Two-sided Dirac bounds for a quark with scalar confinement

In the continuum in three dimensions (ħ = c = 1, unit mass), the radial Dirac equations are G′ + κG/r = (1 + S + E − V)F and F′ − κF/r = (1 + S − E + V)G, with V = −0.7/r and S = 0.05√r. The less singular solution is taken at r = 0. Bound the lowest level above −1 for κ = −1, κ = −2 and κ = 1. Errors are relative to E.

Bounds are rounded outwards (lower ones down, upper ones up). Errors come from the printed numbers.

Eliminating F shows that Q = ∫[(G′ + κG/r)²/(1 + S + E − V) + (1 + S − E + V)G²] dr vanishes on an eigenfunction. Its denominator is positive for E > −1, as V ≤ S. Completing the square with any guess y(r) for −F/G gives Q ≥ ∫(1 + y²)(L − E)G² dr, where L = V + ((1 + S)(1 − y²) + y′ − 2κy/r)/(1 + y²). So E ≥ inf L. Since Q falls as E rises, any G with Q < 0 at a trial energy puts a level below it (Talman's minimax). Averages are taken in G². From a simple start, and with coefficients from convex optimization, each step adds the term that does best and can be rounded and proved in interval arithmetic, with near ties going to the shorter formula. A few of the others, picked by rank, are compared with it, using unrounded and uncertified optima. The tables give L at a few radii, the lower bound's error, and the time to round and prove it. Errors are measured from the middle of a validated node count's interval.

Take κ = −1.
1. With y = 0.42, L = V + (0.8236(1 + S) + 0.84/r)/1.1764 ≥ 0.7488, tightest at r ≈ 0.86.
2. Adding r/(5 + r) removes 97% of the error. That gain would be 97% as large with e^(−0.2r) and 45% with 1/(0.5 + r). With y = 0.4094 + 0.0645r/(5 + r), y′ + 2y/r = 0.8188/r + 0.0645(15 + 2r)/(5 + r)² and L ≥ 0.75659, tightest at r ≈ 0.41 and 2.0.
3. Adding r e^(−2r) removes 53% of the error. That gain would be 85% as large with r/(0.25 + r²) and 13% with r/(0.5 + r). With y = 0.4086 + 0.0666r/(5 + r) + 0.0025r e^(−2r), y′ + 2y/r = 0.8172/r + 0.0666(15 + 2r)/(5 + r)² + 0.0025(3 − 2r)e^(−2r) and L ≥ 0.75672, tightest at r ≈ 1.2.
4. Adding r e^(−0.2r) removes 63% of the error. That gain would be 75% as large with e^(−0.5r) and 46% with r/√(1 + r²). With y = 0.40856 + 0.082r/(5 + r) + 0.00273r e^(−2r) − 0.00306r e^(−0.2r), y′ + 2y/r = 0.81712/r + 0.082(15 + 2r)/(5 + r)² + 0.00273(3 − 2r)e^(−2r) + 0.000612(r − 15)e^(−0.2r) and L ≥ 0.756792, tightest at r ≈ 0.79 and 2.7.
A node count gives 0.7568350 < E < 0.7568351.
step | L(0.2) | L(0.62) | L(1.3) | L(2.5) | L(5) | error | time
1 | 0.7860 | 0.7503 | 0.7508 | 0.7611 | 0.7812 | 1.1% | 20 ms
2 | 0.75741 | 0.75669 | 0.75670 | 0.75667 | 0.75939 | 0.032% | 60 ms
3 | 0.75674 | 0.75674 | 0.75672 | 0.75682 | 0.75919 | 0.015% | 0.1 s
4 | 0.756818 | 0.756804 | 0.756827 | 0.756795 | 0.757492 | 0.0057% | 0.3 s
G = r e^(−r) has ⟨V + S⟩ ≈ −0.64125 and ⟨1²/(1.769 + S − V)⟩ ≈ 0.40991, whose sum is below −0.231, so E ≤ 0.769 (1.6%). G = r^0.73 e^(−0.795r) has ⟨V + S⟩ ≈ −0.70319761 and ⟨(0.27/r + 0.795)²/(1.756908 + S − V)⟩ ≈ 0.46010499, whose sum is below −0.243092, so E ≤ 0.756908 (0.0096%). The Schrödinger equation gives about 0.8239, rest mass included, which these bounds exclude even without the node count.

Take κ = −2.
1. With y = 0.23, L = V + (0.9471(1 + S) + 0.92/r)/1.0529 ≥ 1.0328, tightest at r ≈ 3.9.
2. Adding e^(−0.1r) removes 98% of the error. That gain would be 99.7% as large with r e^(−0.05r). With y = 0.306 − 0.1186e^(−0.1r), y′ + 4y/r = 1.224/r + 0.01186(r − 40)e^(−0.1r)/r and L ≥ 1.04057, tightest at r ≈ 2.8.
3. Adding e^(−r) removes 69% of the error. That gain would be 86% as large with r e^(−2r). With y = 0.3053 − 0.1178e^(−0.1r) − 0.0063e^(−r), y′ + 4y/r = 1.2212/r + 0.01178(r − 40)e^(−0.1r)/r + 0.0063(r − 4)e^(−r)/r and L ≥ 1.040696, tightest at r ≈ 2.6 and 6.1.
A node count gives 1.0407519 < E < 1.0407521.
step | L(1) | L(2.6) | L(4.4) | L(6.6) | L(10) | error | time
1 | 1.1183 | 1.0389 | 1.0334 | 1.0414 | 1.0591 | 0.76% | 10 ms
2 | 1.04514 | 1.04058 | 1.04066 | 1.04059 | 1.04121 | 0.017% | 0.1 s
3 | 1.040902 | 1.040697 | 1.040723 | 1.040705 | 1.041482 | 0.0054% | 0.2 s
G = r² e^(−0.54r) has ⟨V + S⟩ ≈ −0.0840690 and ⟨0.54²/(2.04098 + S − V)⟩ ≈ 0.1250477, whose sum is below 0.04098, so E ≤ 1.04098 (0.022%). G = r^2.11 e^(−0.564r) has ⟨V + S⟩ ≈ −0.0820903 and ⟨(0.11/r − 0.564)²/(2.0409 + S − V)⟩ ≈ 0.1229886, whose sum is below 0.0409, so E ≤ 1.0409 (0.014%).

Take κ = 1.
1. With y = −0.42, L = V + (0.8236(1 + S) + 0.84/r)/1.1764 ≥ 0.74, tightest at r ≈ 0.86.
2. Adding 1/(1 + r) removes 96% of the error. That gain would be 99.9% as large with r/(0.5 + r). With y = 0.33 − 1.85/(1 + r), y′ − 2y/r = −0.66/r + 1.85(2 + 3r)/(r(1 + r)²) and L ≥ 1.01, tightest at r ≈ 1.5 and 7.7.
3. Adding e^(−2r) removes 86% of the error. That gain would be 98% as large with r/(0.5 + r). With y = 0.321 − 1.874/(1 + r) − 0.47e^(−2r), y′ − 2y/r = −0.642/r + 1.874(2 + 3r)/(r(1 + r)²) + 0.94(1 + r)e^(−2r)/r and L ≥ 1.0198, tightest at r ≈ 2.5 and 6.6.
A node count gives 1.02133 < E < 1.02134.
step | L(0.6) | L(1.9) | L(3.5) | L(5.7) | L(9) | error | time
1 | 0.75 | 0.76 | 0.77 | 0.79 | 0.81 | 28% | 10 ms
2 | 1.095 | 1.012 | 1.016 | 1.012 | 1.011 | 1.1% | 80 ms
3 | 1.0202 | 1.0207 | 1.0205 | 1.0200 | 1.0211 | 0.15% | 0.2 s
G = r² e^(−0.63r) has ⟨V + S⟩ ≈ −0.123353 and ⟨(3/r − 0.63)²/(2.025 + S − V)⟩ ≈ 0.148332, whose sum is below 0.025, so E ≤ 1.025 (0.36%). G = r^1.49 e^(−0.501r) has ⟨V + S⟩ ≈ −0.138792 and ⟨(2.49/r − 0.501)²/(2.0225 + S − V)⟩ ≈ 0.161208, whose sum is below 0.0225, so E ≤ 1.0225 (0.11%).

Without the node counts, the best bounds above put E(−2) − E(−1) between 0.28378 and 0.28411, and E(1) − E(−2) between −0.0211 and −0.0181, which fixes the sign of this spin–orbit splitting.